A lower bound worked in full for C₂N₂O (SMILES O=C=N[N+]#[C-]), (4e, 4o)

The model geometry is planar Cs, with these bond lengths in Å: C1–O 1.15; C1–N1 1.19; N1–N2 1.29; C2–N2 1.16. Angles: N1–N2–C2 180°, N2–N1–C1 148°, O–C1–N1 169°. Dihedral: N2–N1–C1–O 180°. H is the Coulomb Hamiltonian of 4 electrons in the 4 natural orbitals of a ¹A′ CASSCF/cc-pVDZ solution, with 15 inner orbitals (13 a′, 2 a″) kept full.

Orbitals (Cs labels; main atomic weights):
1 (a″): mixed π; O 2p 79%, C1 2p 10%
2 (a′): in-plane π(C1–O); O 2p 76%, C1 2p 14%
3 (a′): in-plane π*(C1–O, C1–N1); C1 2p 51%, O 2p 19%, non-valence 16%
4 (a″): π*(C1–O, C1–N1); C1 2p 48%, O 2p 16%, non-valence 20%

With E_pq = Σ_σ a†_pσ a_qσ, and leaving out the constant energy of the nuclei and inner orbitals, H = Σ h_pq E_pq + ½ Σ (pq|rs)(E_pq E_rs − δ_qr E_ps). The integrals below, rounded to whole millihartrees (mEh), define this finite model, whose lower bounds say nothing about the continuum. Those not related to them by permutation symmetry are zero.
h₁₁ = −2366, h₂₂ = −2362, h₃₃ = −1581, h₄₄ = −1505, h₁₄ = −480, h₂₃ = 481
(11|11) = 643, (22|22) = 630, (33|33) = 567, (44|44) = 552, (11|22) = 581, (11|33) = 529, (11|44) = 564, (22|33) = 567, (22|44) = 522, (33|44) = 517
(12|12) = 28, (13|13) = 15, (14|14) = 164, (23|23) = 169, (24|24) = 15, (34|34) = 21
(11|14) = 181, (11|23) = −157, (12|13) = −12, (12|24) = 10, (12|34) = −20, (13|24) = −15, (13|34) = 7, (14|22) = 150, (14|23) = −137, (14|33) = 107, (14|44) = 118, (22|23) = −171, (23|33) = −114, (23|44) = −101, (24|34) = −5

Enclose its lowest singlet energy E by a trial state and a certificate short enough to check.

Energy bounds are rounded outwards (lower ones down, upper ones up), and floors on eigenvalues and the certificate's constant are rounded down. Gaps come from the printed energies.

The determinant Φ with occupations |2200⟩ has E₀ = 2h₁₁ + 2h₂₂ + (11|11) + (22|22) + 4(11|22) − 2(12|12) = −5915. These orthogonal functions have its spin:
E₃₂E₄₁Φ, with squared norm 4 and coupling to Φ −2(13|24) + 4(14|23) = −518
E₃₂²Φ/2, with coupling to Φ (23|23) = 169, lies −2h₂₂ + 2h₃₃ − (22|22) + (33|33) − 4(11|22) + 4(11|33) + 2(12|12) − 2(13|13) = 1317 above it
E₄₁²Φ/2, with coupling to Φ (14|14) = 164
E₃₁²E₄₂²Φ/4, with coupling to Φ 0
On Φ and these, H − E₀ has the lower triangle [0; −518, 6698; 169, −508, 1317; 164, −508, 0, 1421; 0, −518, 164, 169, 2888]. The coefficients 1, 0.06, −0.1, −0.09, 0.02 give E ≤ −5915 − 66.4571/1.0329 ≤ −5979.34. Full CI, which is numerically exact, gives E ≤ −5981.202, so the correlation energy E₀ − E is 66.202 mEh.

On 4 electrons, H is a sum over pairs of K = (h + h′)/3 + v, where h and h′ act on the pair's two electrons and v is their repulsion. A singlet has on average 3 singlet and 3 triplet pairs. Each costs at least K's lowest eigenvalue for its spin (the D condition). The normalized pair 11 has 2×(−2366)/3 + 643 = −934.3, and 12 has (−2366 − 2362)/3 + 581 ± 28. Here are K's blocks, as rounded lower triangles, each with a floor on its eigenvalues that was proved by exact elimination.
Singlet 11, 14, 22, 23, 33, 44: [−934.3; 29.7, −562.3; 28.0, 14.1, −944.7; −17.0, −35.0, −15.1, −578.3; 15.0, 9.9, 169.0, 65.5, −487.0; 164.0, −59.4, 15.0, −7.1, 21.0, −451.3] ≥ −1014.8
Singlet 12, 13, 24, 34: [−967.0; −8.7, −771.7; 0, −157.0, −752.0; −152.0, −46.0, 54.3, −490.7] ≥ −1013.3
Triplet 12, 13, 24, 34: [−1023.0; 15.3, −801.7; 20.0, 117.0, −782.0; 122.0, 60.0, 64.3, −532.7] ≥ −1051.8
Triplet 14, 23: [−890.3; −5.0, −916.3] ≥ −917.3
So E ≥ −3×1014.8 − 3×1051.8 = −6199.8, a gap of 330% of the correlation energy.

Holes give the Q condition. The full shell has the Fock elements F₁₁ = −2366 + 643 + 2×581 − 28 + 2×529 − 15 + 2×564 − 164 = 1418, F₂₂ = −2362 + 630 + 2×581 − 28 + 2×567 − 169 + 2×522 − 15 = 1396, F₃₃ = −1581 + 567 + 2×529 − 15 + 2×567 − 169 + 2×517 − 21 = 2007, F₄₄ = −1505 + 552 + 2×564 − 164 + 2×522 − 15 + 2×517 − 21 = 2053, F₁₄ = 316 and F₂₃ = −303, and the energy tr(h + F) = −940. Its 4 holes have −F for h and the same repulsion, and form 3 singlet and 3 triplet pairs.
Singlet 11, 14, 22, 23, 33, 44: [−302.3; 107.0, −429.0; 28.0, 14.1, −300.7; −17.0, −35.0, −99.0, −398.3; 15.0, 9.9, 169.0, −18.4, −771.0; 164.0, 17.9, 15.0, −7.1, 21.0, −816.7] ≥ −869.3
Singlet 12, 13, 24, 34: [−329.0; −68.0, −597.7; 54.7, −157.0, −612.7; −152.0, 8.7, −5.0, −815.3] ≥ −859.5
Triplet 12, 13, 24, 34: [−385.0; −44.0, −627.7; −34.7, 117.0, −642.7; 122.0, 5.3, 5.0, −857.3] ≥ −888.2
Triplet 14, 23: [−757.0; −5.0, −736.3] ≥ −758.2
So E ≥ −940 − 3×869.3 − 3×888.2 = −6212.5, a gap of 349%.

Subtracting squares first does better. Let γ_pq = ⟨E_pq⟩ and Γ_pq,rs = Σ_στ ⟨a†_pσ a†_qτ a_sτ a_rσ⟩ = Γ_qp,sr = Γ_rs,pq in a real state, so that ⟨H⟩ = Σ h_pq γ_pq + ½ Σ (pr|qs) Γ_pq,rs. ‖B‖² is ⟨B†B⟩ summed over any spin components, P†_pq = a†_p↑a†_q↓ + a†_q↑a†_p↓ (one term if p = q), and σ_pq = a†_p σ a_q with Pauli's matrices.
s₁ = ‖E₂₃ − 0.93E₁₄ + 0.24E₃₂ − 0.24E₄₁‖² = 0.0576γ₁₁ + 0.0576γ₂₂ + γ₃₃ + 0.8649γ₄₄ + 0.9225Γ₁₄,₄₁ + 1.0576Γ₂₃,₃₂ + 0.4464Γ₁₁,₄₄ − 0.9264Γ₁₂,₄₃ − 1.9752Γ₁₃,₄₂ + 0.48Γ₂₂,₃₃
s₂ = ‖E₁₃ − 0.78E₂₄ − 0.66E₂₁ + 0.54E₃₄‖² = 0.4356γ₁₁ + γ₃₃ + 0.9γ₄₄ + 1.0296γ₁₄ + 0.4356Γ₁₂,₂₁ + Γ₁₃,₃₁ + 0.6084Γ₂₄,₄₂ + 0.2916Γ₃₄,₄₃ − 1.32Γ₁₁,₂₃ + 1.0296Γ₁₂,₂₄ − 0.7128Γ₁₃,₂₄ − 1.56Γ₁₄,₃₂ + 1.08Γ₁₄,₃₃ − 0.8424Γ₂₄,₄₃
s₃ = ‖P†₂₂ + 0.19P†₁₁ + 0.12P†₃₃ + 0.06P†₄₄‖² = 1.0541 − 0.0361γ₁₁ − γ₂₂ − 0.0144γ₃₃ − 0.0036γ₄₄ + 0.01805Γ₁₁,₁₁ + 0.5Γ₂₂,₂₂ + 0.0072Γ₃₃,₃₃ + 0.0018Γ₄₄,₄₄ + 0.19Γ₁₁,₂₂ + 0.0228Γ₁₁,₃₃ + 0.0114Γ₁₁,₄₄ + 0.12Γ₂₂,₃₃ + 0.06Γ₂₂,₄₄ + 0.0072Γ₃₃,₄₄
s₄ = ‖σ₂₃ + 0.65σ₂₂ − 0.1σ₃₂‖² = 1.2975γ₂₂ + 3γ₃₃ + 3.9γ₂₃ − 1.2675Γ₂₂,₂₂ − 2.02Γ₂₃,₂₃ − 1.01Γ₂₃,₃₂ − 3.51Γ₂₂,₂₃ + 0.6Γ₂₂,₃₃
s₅ = ‖P†₁₁ + 0.27P†₁₄ + 0.11P†₄₄‖² = 1.1579 − 1.0729γ₁₁ − 0.085γ₄₄ − 0.5994γ₁₄ + 0.5Γ₁₁,₁₁ + 0.0729Γ₁₄,₁₄ + 0.0729Γ₁₄,₄₁ + 0.00605Γ₄₄,₄₄ + 0.54Γ₁₁,₁₄ + 0.11Γ₁₁,₄₄ + 0.0594Γ₁₄,₄₄
s₆ = ‖P†₁₂ − 0.25P†₁₃ − 0.12P†₃₄‖² = 2.1538 − 1.0625γ₁₁ − γ₂₂ − 0.0769γ₃₃ − 0.0144γ₄₄ − 0.06γ₁₄ + 0.5γ₂₃ + Γ₁₂,₁₂ + Γ₁₂,₂₁ + 0.0625Γ₁₃,₁₃ + 0.0625Γ₁₃,₃₁ + 0.0144Γ₃₄,₃₄ + 0.0144Γ₃₄,₄₃ − 0.5Γ₁₂,₁₃ − 0.5Γ₁₂,₃₁ − 0.24Γ₁₂,₃₄ − 0.24Γ₁₂,₄₃ + 0.06Γ₁₃,₃₄ + 0.06Γ₁₃,₄₃
s₇ = ‖E₁₃ + 0.76E₂₄ − 0.68E₃₄ + 0.07E₂₁‖² = 0.0049γ₁₁ + γ₃₃ + 1.04γ₄₄ + 0.1064γ₁₄ + 0.0049Γ₁₂,₂₁ + Γ₁₃,₃₁ + 0.5776Γ₂₄,₄₂ + 0.4624Γ₃₄,₄₃ + 0.14Γ₁₁,₂₃ + 0.1064Γ₁₂,₂₄ − 0.0952Γ₁₃,₂₄ + 1.52Γ₁₄,₃₂ − 1.36Γ₁₄,₃₃ − 1.0336Γ₂₄,₄₃
s₈ = ‖E₁₄ + 0.93E₂₃ − 0.04E₃₂ − 0.01E₄₁‖² = 0.0001γ₁₁ + 0.0016γ₂₂ + 0.8649γ₃₃ + γ₄₄ + 1.0001Γ₁₄,₄₁ + 0.8665Γ₂₃,₃₂ − 0.02Γ₁₁,₄₄ − 0.0986Γ₁₂,₄₃ + 1.8608Γ₁₃,₄₂ − 0.0744Γ₂₂,₃₃
s₉ = ‖P†₁₁ − 0.2P†₂₂ + 0.12P†₄₄ + 0.01P†₃₃‖² = 1.0545 − γ₁₁ − 0.04γ₂₂ − 0.0001γ₃₃ − 0.0144γ₄₄ + 0.5Γ₁₁,₁₁ + 0.02Γ₂₂,₂₂ + 0.00005Γ₃₃,₃₃ + 0.0072Γ₄₄,₄₄ − 0.2Γ₁₁,₂₂ + 0.01Γ₁₁,₃₃ + 0.12Γ₁₁,₄₄ − 0.002Γ₂₂,₃₃ − 0.024Γ₂₂,₄₄ + 0.0012Γ₃₃,₄₄

In ⟨H⟩ − 243.3s₁ − 21s₂ − 165s₃ − 11.3s₄ − 110.6s₅ − 53.3s₆ − 43s₇ − 35s₈ − 28s₉, these coefficients change:
constant: −1.0541×165 − 1.1579×110.6 − 2.1538×53.3 − 1.0545×28 ≥ −446.32
γ₁₁: −2366 − 0.0576×243.3 − 0.4356×21 + 0.0361×165 + 1.0729×110.6 + 1.0625×53.3 − 0.0049×43 − 0.0001×35 + 28 ≈ −2180.13
γ₂₂: −2362 − 0.0576×243.3 + 165 − 1.2975×11.3 + 53.3 − 0.0016×35 + 0.04×28 ≈ −2171.31
γ₃₃: −1581 − 243.3 − 21 + 0.0144×165 − 3×11.3 + 0.0769×53.3 − 43 − 0.8649×35 + 0.0001×28 ≈ −1945.99
γ₄₄: −1505 − 0.8649×243.3 − 0.9×21 + 0.0036×165 + 0.085×110.6 + 0.0144×53.3 − 1.04×43 − 35 + 0.0144×28 ≈ −1802.88
γ₁₄: −960 − 1.0296×21 + 0.5994×110.6 + 0.06×53.3 − 0.1064×43 ≈ −916.71
γ₂₃: 962 − 3.9×11.3 − 0.5×53.3 = 891.28
Γ₁₁,₁₁: 321.5 − 0.01805×165 − 0.5×110.6 − 0.5×28 ≈ 249.22
Γ₁₂,₁₂: 581 − 53.3 = 527.7
Γ₁₂,₂₁: 28 − 0.4356×21 − 53.3 − 0.0049×43 ≈ −34.66
Γ₁₃,₁₃: 529 − 0.0625×53.3 ≈ 525.67
Γ₁₃,₃₁: 15 − 21 − 0.0625×53.3 − 43 ≈ −52.33
Γ₁₄,₁₄: 564 − 0.0729×110.6 ≈ 555.94
Γ₁₄,₄₁: 164 − 0.9225×243.3 − 0.0729×110.6 − 1.0001×35 ≈ −103.51
Γ₂₂,₂₂: 315 − 0.5×165 + 1.2675×11.3 − 0.02×28 ≈ 246.26
Γ₂₃,₂₃: 567 + 2.02×11.3 ≈ 589.83
Γ₂₃,₃₂: 169 − 1.0576×243.3 + 1.01×11.3 − 0.8665×35 ≈ −107.23
Γ₂₄,₄₂: 15 − 0.6084×21 − 0.5776×43 ≈ −22.61
Γ₃₃,₃₃: 283.5 − 0.0072×165 − 0.00005×28 ≈ 282.31
Γ₃₄,₃₄: 517 − 0.0144×53.3 ≈ 516.23
Γ₃₄,₄₃: 21 − 0.2916×21 − 0.0144×53.3 − 0.4624×43 ≈ −5.77
Γ₄₄,₄₄: 276 − 0.0018×165 − 0.00605×110.6 − 0.0072×28 ≈ 274.83
Γ₁₁,₁₄: 362 − 0.54×110.6 ≈ 302.28
Γ₁₁,₂₂: 28 − 0.19×165 + 0.2×28 = 2.25
Γ₁₁,₂₃: −24 + 1.32×21 − 0.14×43 = −2.3
Γ₁₁,₃₃: 15 − 0.0228×165 − 0.01×28 ≈ 10.96
Γ₁₁,₄₄: 164 − 0.4464×243.3 − 0.0114×165 − 0.11×110.6 + 0.02×35 − 0.12×28 ≈ 38.68
Γ₁₂,₁₃: −314 + 0.5×53.3 = −287.35
Γ₁₂,₂₄: 20 − 1.0296×21 − 0.1064×43 ≈ −6.2
Γ₁₂,₃₁: −24 + 0.5×53.3 = 2.65
Γ₁₂,₃₄: −30 + 0.24×53.3 ≈ −17.21
Γ₁₂,₄₃: −274 + 0.9264×243.3 + 0.24×53.3 + 0.0986×35 ≈ −32.36
Γ₁₃,₂₄: −40 + 0.7128×21 + 0.0952×43 ≈ −20.94
Γ₁₃,₃₄: 14 − 0.06×53.3 ≈ 10.8
Γ₁₃,₄₂: −274 + 1.9752×243.3 − 1.8608×35 ≈ 141.44
Γ₁₃,₄₃: 214 − 0.06×53.3 ≈ 210.8
Γ₁₄,₃₂: −30 + 1.56×21 − 1.52×43 = −62.6
Γ₁₄,₃₃: 14 − 1.08×21 + 1.36×43 = 49.8
Γ₁₄,₄₄: 236 − 0.0594×110.6 ≈ 229.43
Γ₂₂,₂₃: −342 + 3.51×11.3 ≈ −302.34
Γ₂₂,₃₃: 169 − 0.48×243.3 − 0.12×165 − 0.6×11.3 + 0.0744×35 + 0.002×28 ≈ 28.3
Γ₂₂,₄₄: 15 − 0.06×165 + 0.024×28 ≈ 5.77
Γ₂₄,₄₃: −10 + 0.8424×21 + 1.0336×43 ≈ 52.14
Γ₃₃,₄₄: 21 − 0.0072×165 − 0.0012×28 ≈ 19.78
Sharing each, unrounded, among its equal moments gives new integrals, and a new K.
Singlet 11, 14, 22, 23, 33, 44: [−954.97; −2.33, −875.24; 2.25, 14.14, −955.02; −1.63, −51.30, −3.71, −889.84; 10.96, 35.21, 28.30, 48.86, −732.71; 38.68, −53.84, 5.77, −7.07, 19.78, −652.26] ≥ −960.29
Singlet 12, 13, 24, 34: [−957.44; 6.20, −902.04; −5.88, 60.25, −825.35; −24.79, −41.98, 73.61, −739.17] ≥ −960.30
Triplet 12, 13, 24, 34: [−888.12; 3.55, −797.37; −0.31, −81.19, −780.12; 7.58, 52.78, 21.48, −727.62] ≥ −888.53
Triplet 14, 23: [−668.22; 11.30, −675.38] ≥ −683.66
So E ≥ −446.32 − 3×960.30 − 3×888.53 = −5992.81, a gap of 18%, and with the short trial state −5992.81 ≤ E ≤ −5979.34.

What each square buys, with the weights optimized afresh each time:
square | E ≥ with those up to it | E ≥ with all but it
s₁ | −6075.9 | −6162.7
s₂ | −6074.3 | −6001.5
s₃ | −6066.5 | −6056.5
s₄ | −6030.5 | −6012.9
s₅ | −6025.0 | −6009.8
s₆ | −5998.0 | −6025.0
s₇ | −5996.1 | −5996.6
s₈ | −5994.6 | −5996.0
s₉ | −5992.5 | −5994.6

A semidefinite program over all squares of aa, a†a† and a†a (DQG) certifies −5982.591 (a gap of 2.1%, in 0.02 s). Adding T1 and T2′, the sums of two squares of cubic operators whose three-electron terms cancel, gives −5981.552 (a gap of 0.53%, in 0.06 s).